Stark shift of propynal at 30 kV/cm

Treat propynal (SMILES C#CC=O) as a rigid rotor with principal axes a, b and c, ignoring nuclear spin. Its calculated dipole (B3LYP/def2-SVPD) is 2.7 D along the a axis and 1.41 D along the b axis. With no angular momentum about the field, a state is a function of the field's direction n = (x, y, z) in the frame (a, b, c). In GHz, with its rounded rotational constants, a coupling of 0.5034 per D·kV/cm and L = −i n×∇ on the unit sphere,

H = 68.1 L_x² + 4.78 L_y² + 4.47 L_z² − 40.8x − 21.3y.

Bound its lowest eigenvalue E, and how well 30 kV/cm orients the dipole. All claims are about this model, not about experiment.

Bounds, including derived ones and any figure marked "at least", are rounded outwards (lower ones down, upper ones up), and the field term's minimum is rounded down. Gaps and percentages come from the printed bounds.

The field term alone gives E ≥ −46.0254. To use the kinetic energy, take Barta's bound E ≥ min Hψ/ψ with ψ = exp(k·n). The linear part of this local energy is (9.25k_x − 40.8)x + (72.57k_y − 21.3)y, when k_z = 0, and the rest is −68.1(n×k)_x² − 4.78(n×k)_y² − 4.47(n×k)_z². Cancelling the linear part, with k ≈ (4.41, 0.294, 0), proves E ≥ −98.9, worse than before. The better choice k = (1.7, 0.23, 0) has

Hψ/ψ ≈ −25.075x − 4.609y − 0.236x² + 3.496xy − 12.918y² − 17.417z².

Add 17.42(x² + y² + z² − 1), which is zero, and complete the squares:

17.18(x + 0.1017y − 0.7296)² + 4.324(y − 0.238)² + 0.00331z² − 26.813.

Done in exact fractions, this gives E ≥ −26.82.

From above, k = (2, 0.25, 0) has |⟨n⟩| = coth 2|k| − 1/(2|k|) = 0.7525612, with |k| = 2.015564, and energy (0.7525612/2.015564)(4.625·2² + 36.285·0.25² − 40.8·2 − 21.3·0.25). Hence E ≤ −24.701.

For a convergent ladder, keep the spherical harmonics up to J, and within the rest replace the field term by its minimum, about −46.0254. That lowers H and leaves only shell J + 1 coupled; higher shells lie above 4.47(J + 2)(J + 3) − 46.0254. At J = 0 the coupled levels solve E = −40.8²/[3(−36.78 − E)] − 21.3²/[3(26.54 − E)], the rest of shell 1 lies at 26.85, and the bound is the least of all these.

J | lower | Ritz (upper) | gap/|E| | time
0 | −49 | 0 | 198% | 5 ms
1 | −35 | −20 | 61% | 4 ms
2 | −25.5 | −24.3 | 4.8% | 5 ms
3 | −24.802 | −24.767 | 0.14% | 6 ms
4 | −24.78952 | −24.78890 | 0.0025% | 9 ms
5 | −24.789369 | −24.789362 | 2.8×10⁻⁵% | 8 ms
6 | −24.789368 | −24.789367 | 4.0×10⁻⁶% | 10 ms

So the exponentials miss E by 8.2% from below and 0.36% from above, and the ladder passes them at J = 2 and J = 3. Second-order perturbation theory, −(40.8²/9.25 + 21.3²/72.57)/3 = −62.1, is too low by at least 37. Harmonic libration about the field, with quanta 20.28 and 41.09, gives half their sum less 46.0254, or −15.34, too high by at least 9.4. Taken alone, the dipole along a gives [−23.773, −23.772] and the dipole along b gives [−2.0641, −2.0640]; their sum is too low by at least 1.0.

E is concave in the field, and its slope against the relative field is −√(40.8² + 21.3²)⟨cos⟩, for the angle between dipole and field. At 29.7 and 30.3 kV/cm it is at least −24.46381 and −25.11551, against at most −24.78936 midway. So (−24.46381 + 24.78936)/0.01 ≤ √(40.8² + 21.3²)⟨cos⟩ ≤ (−24.78936 + 25.11551)/0.01, and for propynal ⟨cos⟩ lies in [0.7073, 0.7087]. The last Ritz state has ⟨n⟩ = (0.748, 0.096, 0), uncertified, for a dipole along (0.886, 0.463, 0). The next eigenvalue of this H, 9.25 above E without a field, lies in [7.254529, 7.254533] by the last row's matrices, which is 32.0438 to 32.0440 above it.

Gaps and ratios use the printed bounds unless stated. Intermediate decimals and uncertified values are each rounded from full precision. The comparisons with E use the table's best bounds, which are tighter than the worked exponentials'.